Boundary terms in a cluster bound for the Hubbard model on a chain with hexagons and four sites per cell at n = 5/8

Spin-½ electrons move on an infinite one-dimensional lattice with sites A, B, C and D in each cell. Each cell's bonds, with the far end's cell offset in brackets, are of four types:
  α: A–B
  β: B–D, C–A(1)
  γ: C–D
  δ: D–C(1)
Coordination numbers are 2 for A and B, and 3 for C and D.

  H = −Σ_bonds t T_ij + Σ_sites U d_i,

with T_ij = Σ_σ (c†_iσ c_jσ + h.c.), n_i = n_i↑ + n_i↓ and d_i = n_i↑ n_i↓. Here t = 1 and U = 6. There are n = 5/8 electrons per site, or 5/2 per cell, and e is the ground-state energy per site.

Take the cluster B0 C0 D0 A1 B1 C1, with sites numbered 1 to 6 in that order. Sites are named by position, so B1 is site B of cell 1. Which equalities between the means of equivalent operators raise its lower bound on e most, once the weights of H's own terms are optimized?

Bounds are rounded outwards (lower ones down, upper ones up). Gaps and percentages come from the printed numbers.

Averaging a ground state over the lattice's symmetries keeps its energy and gives equivalent terms equal means. The equivalent sites are A ~ B and C ~ D. So if a cluster operator h has the same total coefficient, for each type of term, as one cell of H − μ Σ n_i, then 4e − 2.5μ = ⟨h⟩, which is at least the lowest level λ of h over all sectors of particle number and Sᶻ. Each bound has its own best μ, and a cluster's means refer to a mixture of the lowest states of h with the right density. The cluster has the bonds α 45, β 13 24, γ 23, δ 36. Equal weights give
  h = −(T_13 + T_23 + T_24 + T_36 + T_45) + 4(d_1 + d_2 + d_3 + d_4 + d_5 + d_6) − μ[(2/3)(n_1 + n_2 + n_3 + n_4 + n_5 + n_6)],
and e ≥ −1.0745 at μ ≈ −0.44. The largest sector has 400 states. Some of the means that should agree are (uncertified)
  d_1 0.012, d_4 0.055, d_5 0.018;
  d_2 0.029, d_3 0.074, d_6 0.012;
  T_13 1.081, T_24 1.026;
  n_1 0.536, n_4 0.710, n_5 0.619;
  n_2 0.615, n_3 0.733, n_6 0.536.
The optimized weights, at μ = −0.42, round to
  h = −T_45 − 0.8 T_13 − 1.2 T_24 − T_23 − T_36 + 1.86 d_1 + 7.36 d_4 + 2.78 d_5 + 3.84 d_2 + 6.34 d_3 + 1.82 d_6 + 0.09 n_1 + 0.42 n_4 + 0.33 n_5 + 0.38 n_2 + 0.28 n_3 + 0.18 n_6.
With 0, 1, 2, … electrons the lowest levels are about 0.00, −1.61, −2.73, −3.093, −3.096, −2.51, −1.29, 0.53, 3.16, 6.76, 11.70, 18.98, 27.36. The proved minimum gives e ≥ [−3.0961 − 0.42 × 2.5]/4 ≥ −1.0366. A separate certificate, not shown, has less rounded coefficients, and its own minimum over all particle numbers gives −1.0364.

Upper bounds come from trial states. Uncorrelated sites, filled at random so as to minimize just the on-site terms, have energy 0. A Hartree–Fock state (local spins up to 0.29, a net spin of 0.02 per site) gives e ≤ −0.6929. Matrix-product states of bond dimension 16, 40 and 100 give e ≤ −0.8063, −0.8290 and −0.8376. A gap is the distance from a lower bound to −0.8376, relative to the energy 0.8376 gained over the uncorrelated sites.

If operators F and G are equivalent in the lattice, a multiple of F − G may be added to h, and the best one forces ⟨F⟩ = ⟨G⟩. We write S_i for the spin at i, Y_ij = Σ_σ (c†_iσ c_jσ + h.c.)(n_i,−σ − n_j,−σ)² and S_ij = ½ c†_i σ c_j + h.c. (σ being the Pauli matrices). For the five types of operator whose means disagree most, among simple ones on up to three orbitals, imposing just the most violated relation gives
  T_12 − T_56, with mean 0.534: e ≥ −1.0212;
  n_6 T_34 − n_3 T_56, with mean 0.367: e ≥ −1.0235;
  n_5 T_34 − n_4 T_56, with mean 0.307: e ≥ −1.0257;
  n_6 T_35 − n_3 T_46, with mean 0.218: e ≥ −1.0318;
  Y_12 − Y_56, with mean 0.176: e ≥ −1.0268.
Each step below makes such trials and keeps the best, reoptimizing all coefficients. An arrow is a translation, and ~ another symmetry.
step | F | G | their sites | ⟨F⟩, ⟨G⟩ before | both after | lower bound | its rise as a share of the starting gap
1 | T_12 | T_56 | B0 C0 → B1 C1 | 0.267, −0.267 | 0.043 | −1.0212 | 7.6%
2 | S_5·S_46 | S_4·S_35 | B1 A1 C1 ~ A1 D0 B1 | 0.010, −0.048 | −0.023 | −1.0176 | 1.8%
3 | S_6·S_35 | S_3·S_46 | C1 D0 B1 ~ D0 A1 C1 | −0.009, −0.047 | −0.031 | −1.0163 | 0.7%
4 | S_6·S_45 | S_3·S_45 | C1 A1 B1 ~ D0 A1 B1 | 0.035, 0.003 | 0.016 | −1.0156 | 0.4%
5 | S_1·S_23 | S_4·S_23 | B0 C0 D0 ~ A1 C0 D0 | −0.015, −0.037 | −0.027 | −1.0151 | 0.3%
6 | S_5·S_36 | S_4·S_36 | B1 D0 C1 ~ A1 D0 C1 | 0.027, 0.006 | 0.016 | −1.0147 | 0.2%
7 | n_4 T_56 | n_5 T_34 | A1 B1 C1 ~ B1 D0 A1 | 0.055, 0.015 | 0.038 | −1.0142 | 0.3%
8 | n_2 T_14 | n_3 T_14 | C0 B0 A1 ~ D0 B0 A1 | −0.218, −0.244 | −0.235 | −1.0137 | 0.3%
9 | S_1·S_24 | S_4·S_13 | B0 C0 A1 ~ A1 B0 D0 | 0.013, −0.001 | 0.004 | −1.0134 | 0.2%

At step 2 the largest mismatch, 0.098 between T_34 and T_12, would have gained 0.0019, against 0.0036 for the one kept.

Optimizing the weights of H's terms imposes 9 relations and gives −1.0364. Whole families, with P_ij = c†_i↑ c†_i↓ c_j↓ c_j↑ + h.c., X_ij = Σ_σ (c†_iσ c_jσ + h.c.) n_i,−σ and R_kij = c†_k↑ c†_k↓ (c_i↓ c_j↑ + c_j↓ c_i↑) + h.c., add to that:
family | more relations | lower bound | share of that gap closed
+ S_k·S_ij | 12 | −1.0134 | 12%
+ X_ij | 12 | −1.0190 | 8.8%
+ T_ij | 3 | −1.0191 | 8.7%
+ n_k T_ij | 12 | −1.0199 | 8.3%
+ R_kij | 12 | −1.0211 | 7.7%
+ Y_ij | 4 | −1.0252 | 5.6%
+ d_k T_ij | 12 | −1.0317 | 2.4%
+ n_k S_i·S_j | 12 | −1.0349 | 0.8%
+ P_ij | 4 | −1.0357 | 0.4%
+ n_i d_j | 12 | −1.0359 | 0.3%
+ n_i n_j | 4 | −1.0359 | 0.3%
+ S_i·S_j | 4 | −1.0360 | 0.2%
+ n_k n_i n_j | 4 | −1.0360 | 0.2%
+ d_k S_i·S_j | 12 | −1.0361 | 0.2%
+ the families on up to two orbitals together | 47 | −1.0145 | 11%
+ the families on up to three orbitals together | 123 | −1.0093 | 14%
The first eight families' largest mismatches at the optimized weights are S_5·S_46 0.091 against S_4·S_35 −0.076; X_43 0.058 against X_56 −0.055; T_12 0.267 against T_56 −0.267; n_6 T_34 0.189 against n_3 T_56 −0.178; R_435 0.041 against R_546 −0.044; Y_12 0.105 against Y_56 −0.071; d_6 T_34 0.008 against d_3 T_56 −0.011; n_4 S_1·S_2 −0.007 against n_1 S_3·S_4 −0.016.
The family d_i d_j, with four relations, gains next to nothing alone and has no row. The last row took 69 s from a warm start, and the nine chosen relations reach 85% of its gain over their starting point.

The gap 0.1717 of the best bound splits among the terms of H by the difference of their uncertified means:
term | coefficient per site | mean in the bound | in the best trial state | part of the gap
d_i on A and B | 3 | 0.0250 | 0.0174 | −0.0228
d_i on C and D | 3 | 0.0331 | 0.0281 | −0.0150
T_ij on α bonds | −0.25 | 1.0754 | 0.8594 | 0.0540
T_ij on β bonds | −0.5 | 0.9950 | 0.8081 | 0.0935
T_ij on γ bonds | −0.25 | 0.5533 | 0.6624 | −0.0273
T_ij on δ bonds | −0.25 | 1.1157 | 0.7587 | 0.0893

Result: −1.0093 ≤ e ≤ −0.8376, a gap of 20%. The lower bound comes from adding the families on up to three orbitals together, by a separate certificate that is not shown. The best mean-field energy found, −0.6929, is too high by 0.1447 to 0.3164.